Casimir bounds for spins 2 on a polyhedron of 2 triangles, 5 quadrilaterals and 4 pentagons

All 14 sites have spin s = 2. H = Σ J Sᵢ·Sⱼ over 23 bonds:
J = 1 on the path 1–2–…–14, 1–5, 1–12, 2–11, 3–9, 4–6, 4–8, 6–13, 7–14, 9–14, 10–14
Bound E₀, the lowest of its 6.1×10⁹ energies, by splitting H into solvable pieces.

Bounds are rounded outwards (lower ones down, upper ones up). Gaps, the slack and its shares come from the printed numbers.

If H is a sum of pieces, E₀ is at least the sum of their lowest eigenvalues. S(A) sums the spins on the sites A, so S(A)² = Σ s(s+1) + 2Σ Sᵢ·Sⱼ. Two such spins of sizes a and b, coupled to c (written a ⊗ b → c), have S(A)·S(B) = [c(c+1) − a(a+1) − b(b+1)]/2. Images are under the 4 symmetries generated by (1 11)(4 9)(5 10)(6 14) and (2 12)(3 13)(4 6)(7 8)(9 14).

Minimizing each bond, E₀ ≥ −23×2×(2 + 1) = −138. That would need S₄·S(3,5,6,8) = −4×6 = −24, below its minimum −18.

A star is a site with some of its neighbours. A linear program shares the couplings among stars:
  0.5 S₄·S(3,5,6,8) ≥ −0.5×2×(8 + 1) = −9; likewise S₆·S(4,5,7,13), S₉·S(3,8,10,14) and S₁₄·S(7,9,10,13)
  0.5 S₁·S(2,5,12) ≥ −0.5×2×(6 + 1) = −7; likewise S₁₁·S(2,10,12)
  0.5 S₂·S(1,3,11) ≥ −0.5×2×(6 + 1) = −7; likewise S₁₂·S(1,11,13)
  0.5 S₃·S(2,4,9) ≥ −0.5×2×(6 + 1) = −7; likewise S₁₃·S(6,12,14)
  0.5 S₅·S(1,4,6) ≥ −0.5×2×(6 + 1) = −7; likewise S₁₀·S(9,11,14)
  0.5 S₇·S(6,8,14) ≥ −0.5×2×(6 + 1) = −7; likewise S₈·S(4,7,9)
Pairs in several pieces get their full J: 2×0.5 = 1 on 1–2, 1–5, 2–3, 3–4, 4–5, 4–6, 4–8, 7–8 (and pairs equivalent by symmetry). So E₀ ≥ −4×9 − 2×7 − 2×7 − 2×7 − 2×7 − 2×7 = −106. No weights do better: ⟨Sᵢ·Sⱼ⟩ = −4 on 1–2, 1–12, 2–11, 3–4, 3–9, 4–5, 4–8, 5–6, 6–7, 6–13, 7–14, 8–9, 9–10, 10–14, 11–12, 13–14; −6 on 1–5, 2–3, 4–6, 7–8, 9–14, 10–11, 12–13 obeys all such inequalities at this energy. But it makes S(4,5,6)² = 18 + 2×(−2×4 − 6) = −10, below its minimum 0.

Adding triangles:
  S₁·S(2,5,12) ≥ −2×(6 + 1) = −14; likewise S₁₁·S(2,10,12)
  S₃·S(2,4,9) ≥ −2×(6 + 1) = −14; likewise S₁₃·S(6,12,14)
  0.5 S₇·S(6,8,14) ≥ −0.5×2×(6 + 1) = −7; likewise S₈·S(4,7,9)
  0.5 S(4,5,6)² ≥ 0; likewise S(9,10,14)²
  0.5 S₇·S(6,14) ≥ −0.5×2×(4 + 1) = −5; likewise S₈·S(4,9)
Pairs in several pieces get their full J: 2×0.5 = 1 on 4–8, 7–8 (and pairs equivalent by symmetry). Subtract the squares' s(s+1) terms, 3×6 = 18. So E₀ ≥ −2×14 − 2×14 − 2×7 − 2×5 − 18 = −98. Bicliques such as S(1,11)·S(2,12) gain nothing.

Any state's mean energy bounds E₀ from above. A collinear state with 2, 4, 5, 7, 9, 10, 12, 13 down frustrates 4–5, 9–10, 12–13 and gives −20×4 + 3×4 = −68. In a coupled state Sᵢ acts as gᵢS(A) (projection theorem), with g = 1 at first. Joining A to B adds the energy K times the product S(A)·S(B), where K = Σ J gᵢgⱼ over the bonds between them:
  Align S(2,5,12) to 6: g = 1/3.
  Align S(3,6,8,14) to 8: g = 1/4.
  Align S(4,9,13) to 6: g = 1/3.
  S₁ with S(2,5,12), 2 ⊗ 6 → 4: product (20 − 6 − 42)/2 = −14, K = 3×1×(1/3) = 1, energy −14; g scales by (6 − 14)/20 = −2/5 and 7/5.
  S(1,2,5,12) with S₁₀, 4 ⊗ 2 → 6: product (42 − 20 − 6)/2 = 8, K = 0, energy 0; g scales by (20 + 8)/42 = 2/3 and 1/3.
  S(1,2,5,10,12) with S₁₁, 6 ⊗ 2 → 4: product (20 − 42 − 6)/2 = −14, K = 2×1×(14/45) + 1×(1/3) = 43/45, energy −602/45; g scales by (42 − 14)/20 = 7/5 and −2/5.
  S(3,6,8,14) with S₇, 8 ⊗ 2 → 6: product (42 − 72 − 6)/2 = −18, K = 3×1×(1/4) = 0.75, energy −13.5; g scales by (72 − 18)/42 = 9/7 and −2/7.
  S(3,6,7,8,14) with S(4,9,13), 6 ⊗ 6 → 2: product (6 − 42 − 42)/2 = −39, K = 8×1×(9/28)×(1/3) = 6/7, energy −234/7; g scales by 1/2 and 1/2.
  S(1,2,5,10,11,12) with S(3,4,6,7,8,9,13,14), 4 ⊗ 2 → 2: product (6 − 20 − 6)/2 = −10, K = 2×1×(9/56)×(98/225) + 2×1×(1/6)×(98/225) + 1×(1/6)×(7/15) + 1×(9/56)×(7/15) = 473/1080, energy −473/108.
So E₀ ≤ −14 − 602/45 − 13.5 − 234/7 − 473/108 < −78.685, with S = 2.

method | certified E₀ | relative gap to −83.429
23 bonds | ≥ −138.000 | 65%
+ 84 stars | ≥ −106.000 | 27%
+ 2 triangles | ≥ −98.000 | 17%
+ 5 bicliques | ≥ −98.000 | 17%
+ mixtures of S(A)², S(B)², S(A)·S(B) on pairs, ≤ 6 connected sites, stars or bicliques (0.5 s) | ≥ −91.302 | 9.4%
SDP, ⟨O†O⟩ ≥ 0 for O linear in the spins (32 moments, <0.1 s) | ≥ −108.611 | 30%
SDP, O quadratic (1179 moments, 2 s) | ≥ −84.748 | 1.6%
collinear | ≤ −68.000 | 18%
coupled | ≤ −78.685 | 5.7%
matrix-product state (80 multiplets kept, S = 1, 8 s) | ≤ −83.429 | 0

Uncertified ⟨Sᵢ·Sⱼ⟩, averaged over images, in the matrix-product state (coupled state in brackets): −4.09 (−4.51) on 1–2, −4.68 (−4.67) on 1–5, −3.11 (−0.71) on 2–3, −4.05 (−4.18) on 3–4, −1.38 (−0.74) on 4–5, −3.71 (−4.18) on 4–6, −4.46 (−4.34) on 4–8, −4.51 (−4.50) on 7–8. The last split's slack, −83.429 + 98 = 14.571, divides among its pieces by how far their means in that state (from unrounded correlations) exceed their minima:
piece | mean | minimum | share with images
S₃·S(2,4,9) | −11.2 | −14 | 38%
0.5 S(4,5,6)² | 2.52 | 0 | 35%
S₁·S(2,5,12) | −12.86 | −14 | 16%
0.5 S₇·S(6,14) | −4.46 | −5 | 7%
0.5 S₇·S(6,8,14) | −6.71 | −7 | 4%